The magnetization curve of a spin-½ Heisenberg strip with three sites, one heptagon and one octagon per cell

Each cell n ∈ ℤ has spins aₙ, bₙ and cₙ of length ½ (ħ = 1), and

H = H₀ − h Sᶻ_total, with H₀ = Σₙ [aₙ·bₙ + aₙ·bₙ₊₁ + bₙ·cₙ + cₙ·aₙ₊₂].

Bound M, the ground state's Sᶻ per cell, for h ≥ 0.

Bounds on energies, M and h are rounded outwards (lower ones down, upper ones up). Widths come from the printed bounds.

Let e(h) be the ground-state energy per cell. At h = 1.75, the translates of

K = 0.2 a₂·b₂ + 0.8 a₃·b₃ + a₂·b₃ + b₃·c₃ + c₁·a₃ − 0.7 aᶻ₂ − 1.05 aᶻ₃ − 0.1 bᶻ₂ − 1.65 bᶻ₃ − cᶻ₁ − 0.05 cᶻ₂ − 0.7 cᶻ₃

add up to H. The lowest sectors of K begin at −2.126 for total Sᶻ = −½ (35 states), −2.241 for ½ (35), −2.291 for 3/2 (21) and −2.279 for 5/2 (7). So e(1.75) ≥ −2.291.

Below, L ≤ e comes in the same way from clusters of up to ten spins, with the best added operator that cancels between translates. These are separate certificates, which are not printed, and L(1.75) = −2.114 improves on the bound from K. A matrix-product state with ⟨H₀⟩ ≤ ε and magnetization m (both rounded safely) gives e ≤ U = ε − hm, rounded up. Reversing all spins shows that M ≥ 0 for h > 0. A ground state at h is a trial state at h′, so (h′ − h)M ≤ U(h) − L(h′), and the best h′ on each side gives the last column. A cluster certificate proves M = 1.5 for h > 2.655.

h | ε | m | U | L | proved M
0 | −1.4509 | 0.0002 | −1.4509 | −1.585 | within ±0.27
0.25 | −1.4457 | 0.0317 | −1.4536 | −1.591 | 0 to 0.36
0.5 | −1.3992 | 0.1666 | −1.4825 | −1.609 | 0 to 0.46
0.75 | −1.3482 | 0.25 | −1.5357 | −1.649 | 0 to 0.57
1 | −1.1242 | 0.5 | −1.6242 | −1.718 | 0.04 to 0.66
1.25 | −1.1242 | 0.5 | −1.7492 | −1.823 | 0.20 to 0.73
1.5 | −1.1242 | 0.5 | −1.8742 | −1.956 | 0.31 to 0.87
1.75 | −0.7401 | 0.7501 | −2.0527 | −2.114 | 0.45 to 0.96
2 | −0.525 | 0.8676 | −2.2602 | −2.307 | 0.60 to 1.08
2.25 | −0.2507 | 1 | −2.5007 | −2.53 | 0.77 to 1.19
2.5 | 0.3504 | 1.25 | −2.7746 | −2.796 | 0.97 to 1.41
2.75 | 1 | 1.5 | −3.125 | −3.125 | 1.5

The trial states stay at m ≈ 1/2 (1/3 of saturation) from h = 1 to 1.5, but with U − L up to 0.0938 there, M is held only loosely. The trial state at h = 1 has, averaged over n, ⟨aᶻₙ⟩ = −0.046, ⟨bᶻₙ⟩ = 0.262, ⟨cᶻₙ⟩ = 0.284, ⟨aₙ·bₙ⟩ = −0.289, ⟨aₙ·bₙ₊₁⟩ = −0.336, ⟨bₙ·cₙ⟩ = −0.077 and ⟨cₙ·aₙ₊₂⟩ = −0.422.

At h = 1.25, the rows 0.75 and 1.75 give (−1.649 + 1.7492)/0.5 ≤ M ≤ (−1.7492 + 2.114)/0.5. That interval depends on the cluster (a run of sites in the order a₁, b₁, c₁, a₂, …) as follows.

best of up to three clusters of each length, by the sum of both L | L(0.75) | L(1.75) | M(1.25) | width, as a part of saturation | time
c₁…b₃ | −2.281 | −2.296 | 0 to 1.10 | 73% | 0.08 s
a₁…a₃ | −1.814 | −2.208 | 0 to 0.92 | 61% | 0.1 s
b₁…c₃ | −1.782 | −2.178 | 0 to 0.86 | 57% | 0.3 s
c₁…b₄ | −1.702 | −2.171 | 0.09 to 0.85 | 51% | 1 s
first table (up to 10 spins) | −1.649 | −2.114 | 0.20 to 0.73 | 35% | 9 s

The rounded table can't prove an exactly flat plateau, but it limits how wide one can be. A state of magnetization M has ⟨H₀⟩ ≥ L + hM for every row of the first table. To be a ground state it must lie at or below every trial energy, which is possible only between the fields listed here for chosen values of M.

M | ⟨H₀⟩ ≥ | lowest h | highest h
0 | −1.585 | 0 | (−1.1242 + 1.585)/0.5 ≤ 0.93
1/2 | −1.198 | (−1.198 + 1.3992)/(0.5 − 0.1666) ≥ 0.60 | (−0.525 + 1.198)/(0.8676 − 0.5) ≤ 1.84
1 | −0.28 | (−0.28 + 0.525)/(1 − 0.8676) ≥ 1.85 | (0.3504 + 0.28)/(1.25 − 1) ≤ 2.53